Bounds on the spin states of a ligand-bridged pair of ions of spin 1/2 and 1

The cluster has four orbitals and five electrons, with model parameters in eV:
- ion A: orbital d₁ at ε = 0; U = 4
- ligand L: orbital p at ε = −4; U = 4
- ion B: orbitals d₁ and d₂ at ε = −2.4; U = 4, J = 0.8
Each atom has Σ εᵢnᵢ + U Σ nᵢ↑nᵢ↓, plus Kanamori's (U − 5J/2)nᵢnⱼ − 2J Sᵢ·Sⱼ + J(c†ᵢ↑c†ᵢ↓cⱼ↓cⱼ↑ + h.c.) for each pair of its orbitals. The hopping −t Σσ (c†ᵢσ cⱼσ + h.c.) has t = 1 for A(d₁)–L(p) and B(d₁)–L(p).

E(S) is this finite model's lowest energy with total spin S, measured from −7.2 eV, the rounded minimum without hopping. Which spin is lowest, and how much of the Hilbert space does a proof need?

Bounds are rounded outwards (lower ones down, upper ones up, after a tiny safety margin that can shift even round values). Differences and percentages come from the printed numbers.

Write n(s) for an atom with n electrons and spin s. The atomic multiplets used below are
- A: 0(0) at 0; 1(1/2) at 0; 2(0) at 4
- L: 0(0) at 0; 1(1/2) at −4; 2(0) at −4
- B: 1(1/2) at −2.4; 2(1) at −3.2; 2(0) at −1.6; 3(1/2) at 0.8

Sort the states of spin S into classes by the multiplet on each atom. If a state's parts have lengths xₖ, then ⟨H⟩ ≥ Σ fₖxₖ² − 2Σ τₖₗxₖxₗ, where fₖ is class k's atomic energy and τₖₗ, for l < k, is the norm of the hopping between two classes. So this comparison matrix's lowest eigenvalue bounds E(S) from below. H also conserves the parity of the electron count in each of {A(d₁), L(p), B(d₁)} and B(d₂), so each parity sector can have its own matrix, and E(S) is at least the least of their bounds. Numerically a lowest state lies in (even, odd) for S = 1/2 and 3/2. There the matrix has eight classes for S = 1/2 and three classes for S = 3/2.

class | A L B | f | τ to earlier rows, S = 1/2 | τ to earlier rows, S = 3/2 | x² at the bound, S = 1/2 | true weight
1 | 1(1/2) 2(0) 2(1) | 0 | – | – | 0.834 | 0.875
2 | 1(1/2) 2(0) 2(0) | 1.6 | – | no such state | 0.021 | 0.0003
3 | 0(0) 2(0) 3(1/2) | 4 | – | no such state | 0.008 | 0.005
4 | 1(1/2) 1(1/2) 3(1/2) | 4 | 1.00 to 1, 1.00 to 2, 1.41 to 3 | 1.00 to 1 | 0.076 | 0.058
5 | 2(0) 1(1/2) 2(1) | 4 | 1.00 to 1 | 1.00 to 1 | 0.054 | 0.056
6 | 2(0) 2(0) 1(1/2) | 4.8 | 1.22 to 5 | no such state | 0.003 | 0.003
7 | 2(0) 1(1/2) 2(0) | 5.6 | 1.00 to 2, 0.707 to 6 | no such state | 0.001 | 0.0002
8 | 2(0) 0(0) 3(1/2) | 12 | 1.41 to 4, 1.22 to 5, 0.707 to 7 | no such state | 0.003 | 0.002

With their entries unrounded, the matrices' lowest eigenvalues are at least −0.556 and −0.450. Next, keep all states below a cut in f. Alone they give an upper bound. Keeping their coupling to the rest, whose own block is replaced by floors from its comparison matrix, gives a lower bound. For S = 1/2 the cuts keep 1, 3, 15 and 17 of 20 states. The last row is a verified diagonalization, and the others took 0.07 s in all.

method | E(1/2) | E(3/2)
classes by charge alone | ≥ −0.760 | ≥ −0.450
classes by multiplet | ≥ −0.595 | ≥ −0.450
classes by multiplet and parity | ≥ −0.556 | ≥ −0.450
cut at 1 eV | [−0.556, 0.001] | [−0.450, 0.001]
cut at 3 eV | [−0.556, 0.001] | [−0.450, 0.001]
cut at 6 eV | [−0.509, −0.480] | [−0.450, −0.449]
cut at 10 eV | [−0.509, −0.480] | [−0.450, −0.449]
all states | [−0.5083, −0.5082] | [−0.4495, −0.4494]

For S = 1/2 the multiplet bound in the sector shown misses the last row's upper end by 0.0478 eV, or 9.4% of |E(1/2)|, which measures the gain from hopping. Making the true state's couplings between classes all negative changes nothing, so the slack comes from its parts not attaining the norms and floors. The ground state is a doublet, and the quartet is 58.7 to 58.9 meV higher. Given its upper bound, the rows down to classes by charge alone already exclude the other spin shown.

With every hopping scaled, the bound by multiplet and parity and a numerical eigenvector give these brackets.

factor | E(1/2) | E(3/2) | width/|E(1/2)|
0.25 | [−0.03150, −0.03129] | [−0.03101, −0.03100] | 0.67%
0.5 | [−0.1290, −0.1256] | [−0.12133, −0.12132] | 2.7%
1.5 | [−1.326, −1.149] | [−0.91548, −0.91547] | 15%
2 | [−2.368, −2.023] | [−1.46411, −1.46410] | 17%